The best shape of cluster for the attractive Hubbard model on the triangular bilayer at n = 9/8

Spin-½ electrons move on an infinite two-dimensional lattice with sites A and B in each cell. Each cell's bonds, with the far end's cell offset in brackets, are of two types:
  α: A–A(1,0), B–B(1,0), A–A(0,1), B–B(0,1), A–A(1,1), B–B(1,1), with t = 1
  β (between the layers): A–B, with t = 0.7
Each site has seven bonds.

  H = −Σ_bonds t T_ij + Σ_sites U d_i,

with T_ij = Σ_σ (c†_iσ c_jσ + h.c.), n_i = n_i↑ + n_i↓ and d_i = n_i↑ n_i↓. Here U = −4. There are n = 9/8 electrons per site, or 9/4 per cell, and e is the ground-state energy per site.

Which of these clusters of six sites gives the highest lower bound on e? Sites are named by position, so B10 is site B of cell (1,0).
  (a) A00 B00 A01 A12 A22 B22
  (b) A01 A02 A10 A11 B11 A22
  (c) A00 B00 A01 B02 B11 B12
  (d) A01 B01 A10 A11 B11 B22
  (e) A00 B00 A01 B11 A12 B12
  (f) A00 A01 A11 B11 A21 A22
  (g) A00 B00 A01 A10 A11 A12
  (h) A00 A01 B01 A02 A11 A12
  (i) A00 B00 A01 B01 A11 B11

Bounds are rounded outwards (lower ones down, upper ones up). Gaps come from the printed numbers.

Averaging a ground state over the lattice's symmetries keeps its energy and gives equivalent terms equal means. All sites are equivalent. So if a cluster operator h has the same total coefficient, for each type of term, as one cell of H − μ Σ n_i, then 2e − 2.25μ = ⟨h⟩, which is at least the lowest level λ of h over all sectors of particle number and Sᶻ. Each bound has its own best μ, and a cluster's means refer to a mixture of the lowest states of h with the right density. A cell has six α bonds and one β bond, so with the sites numbered as listed, equal weights are:
cluster | bonds | shape | weight of a bond (α, β) | of a site
(a) | α 13 34 45, β 12 56 | path | 2, 1/2 | 1/3
(b) | α 12 14 34 46, β 45 | tree | 3/2, 1 | 1/3
(c) | α 13 25 46 56, β 12 | path | 3/2, 1 | 1/3
(d) | α 14 25 34 56, β 12 45 | 4-ring, two dangling sites | 3/2, 1/2 | 1/3
(e) | α 13 24 35 46, β 12 56 | 6-ring | 3/2, 1/2 | 1/3
(f) | α 12 13 23 35 36 56, β 34 | two triangles, one dangling site | 1, 1 | 1/3
(g) | α 13 14 15 35 36 45 56, β 12 | three triangles, one dangling site | 6/7, 1 | 1/3
(h) | α 12 15 24 25 26 46 56, β 23 | three triangles, one dangling site | 6/7, 1 | 1/3
(i) | α 13 15 24 26 35 46, β 12 34 56 | two triangles, three 4-rings | 1, 1/3 | 1/3

Upper bounds come from trial states. Uncorrelated sites, filled at random so as to minimize just the on-site terms, have energy −2.25. A BCS state (on-site pair amplitudes up to 0.31) gives e ≤ −3.3263. Separate strips holding 5/7 of the bonds, in matrix-product states of bond dimension 50, give e ≤ −3.0269. A gap is the distance from a lower bound to −3.3263, relative to the energy −2.25 + 3.3263 = 1.0763 gained over the uncorrelated sites.

Each bound is at its best μ. N lists the particle numbers in one optimal mixture, with uncertified probabilities.
cluster | equal weights | optimized weights | gap | N | seconds
(a) | −6.1578 | −5.7176 | 222% | 6 (0.524), 7 (0.202), 8 (0.274) | 0.4
(b) | −5.5770 | −4.9064 | 147% | 4 (0.129), 5 (0.056), 6 (0.096), 7 (0.411), 8 (0.262), 9 (0.029), 10 (0.013), others (0.004) | 0.9
(c) | −6.0219 | −5.7317 | 223% | 6 (0.537), 7 (0.176), 8 (0.287) | 0.6
(d) | −5.7934 | −5.6401 | 215% | 6 (0.618), 8 (0.376), others (0.006) | 0.5
(e) | −5.8787 | −5.8070 | 230% | 6 (0.625), 8 (0.375) | 0.2
(f) | −4.9189 | −4.3655 | 97% | 5 (0.215), 6 (0.303), 8 (0.482) | 0.4
(g) | −4.6373 | −4.2476 | 86% | 6 (0.625), 8 (0.375) | 0.9
(h) | −4.6380 | −4.2411 | 85% | 6 (0.625), 8 (0.375) | 0.6
(i) | −4.4792 | −4.4792 | 107% | 6 (0.625), 8 (0.375) | 0.2

Cluster (h) is best after optimization, while with equal weights (i) is best. More bonds do not settle it: (i) has 9, against 8 in (h). Reweighting helps (b) most, by 0.6706.

The weights of (e), at μ = −0.66, round to
  h = −6(T_13 + T_24 + T_35 + T_46)/4 − 0.7(T_12 + T_56)/2 − 2.04(d_1 + d_2 + d_5 + d_6)/4 − 5.96(d_3 + d_4)/2 − 0.2(n_1 + n_2 + n_5 + n_6)/4 + 1.52(n_3 + n_4)/2.
With 0, 1, 2, … electrons the lowest levels are about 0.00, −2.02, −4.60, −6.44, −8.97, −9.48, −10.129, −10.06, −10.128, −8.83, −7.97, −6.49, −5.36. The proved minimum gives e ≥ [−10.1294 − 0.66 × 2.25]/2 = −5.8072. A separate certificate, not shown, has less rounded coefficients, and its own minimum over all particle numbers gives −5.8070.

The weights of (g), at μ = −0.43, round to
  h = −1.3 T_13 − 0.65 T_14 − 1.4 T_15 − 1.17 T_35 − 0.62 T_36 − 0.25 T_45 − 0.61 T_56 − 0.7 T_12 − 4.47 d_1 − 0.08 d_2 − 1.43 d_3 − 0.04 d_4 − 1.83 d_5 − 0.15 d_6 + 1.49 n_1 + 0.04 n_2 − 0.16 n_3 − 0.07 n_4 − 0.19 n_5 − 0.25 n_6.
The levels are about 0.00, −2.67, −6.07, −6.61, −7.34, −7.41, −7.528, −7.483, −7.528, −7.45, −7.480, −6.65, −6.28. The proved minimum gives e ≥ [−7.5278 − 0.43 × 2.25]/2 ≥ −4.2477. A separate certificate with less rounded coefficients gives −4.2476.

For (h), at μ = −0.81, h is the sum over rows of the coefficient times the average of the operators.
operators | equal share | mean at equal shares (uncertified) | optimized coefficient, rounded
T_ij on α bonds, total −6:
  T_12, T_24 | 2/7 | 0.82 | −1.62
  T_15, T_46 | 2/7 | 1.17 | −1
  T_25, T_26 | 2/7 | 0.76 | −2.73
  T_56 | 1/7 | 0.80 | −0.65
d_i, total −8:
  d_1, d_4 | 1/3 | 0.45 | −0.58
  d_2 | 1/6 | 0.14 | −4.66
  d_3 | 1/6 | 0.83 | 0.09
  d_5, d_6 | 1/3 | 0.27 | −2.85
n_i, total 1.62:
  n_1, n_4 | 1/3 | 1.22 | −0.15
  n_2 | 1/6 | 0.68 | 1.26
  n_3 | 1/6 | 1.81 | 0.06
  n_5, n_6 | 1/3 | 0.91 | 0.45
The terms that leave no choice add −0.7 T_23.
The levels are about 0.00, −2.29, −5.60, −5.96, −6.47, −6.55, −6.658, −6.649, −6.662, −6.22, −6.10, −5.23, −4.76. The proved minimum gives e ≥ [−6.6618 − 0.81 × 2.25]/2 ≥ −4.2422. A separate certificate with less rounded coefficients gives −4.2411. Equal weights let ⟨n_3⟩ exceed ⟨n_2⟩ by 1.13, and the optimum brings both to about 1.13.

The gap 0.9148 of (h) splits among the terms of H by the difference of their uncertified means:
term | coefficient per site | mean in the bound | in the best trial state | part of the gap
T_ij on α bonds | −3 | 0.7772 | 0.5073 | 0.810
T_ij on β bonds | −0.35 | 1.0505 | 0.4176 | 0.222
d_i | −4 | 0.3854 | 0.4146 | −0.117

Two shapes can share H, each adding its own λ. Pairing (h) with (i) gives −4.2392 and with (g) −4.2394, and pairing it with (a), (b), (c), (d), (e) or (f) gains nothing at this precision.

Result: −4.2392 ≤ e ≤ −3.3263, a gap of 85%. The lower bound comes from pairing (h) with (i), by a separate certificate that is not shown.

With U tripled, the optimized bounds become (a) −8.9121, (b) −8.3266, (c) −8.9300, (d) −8.9207, (e) −9.0287, (f) −7.9123, (g) −7.8372, (h) −7.7872 and (i) −8.1802, so the lead is unchanged.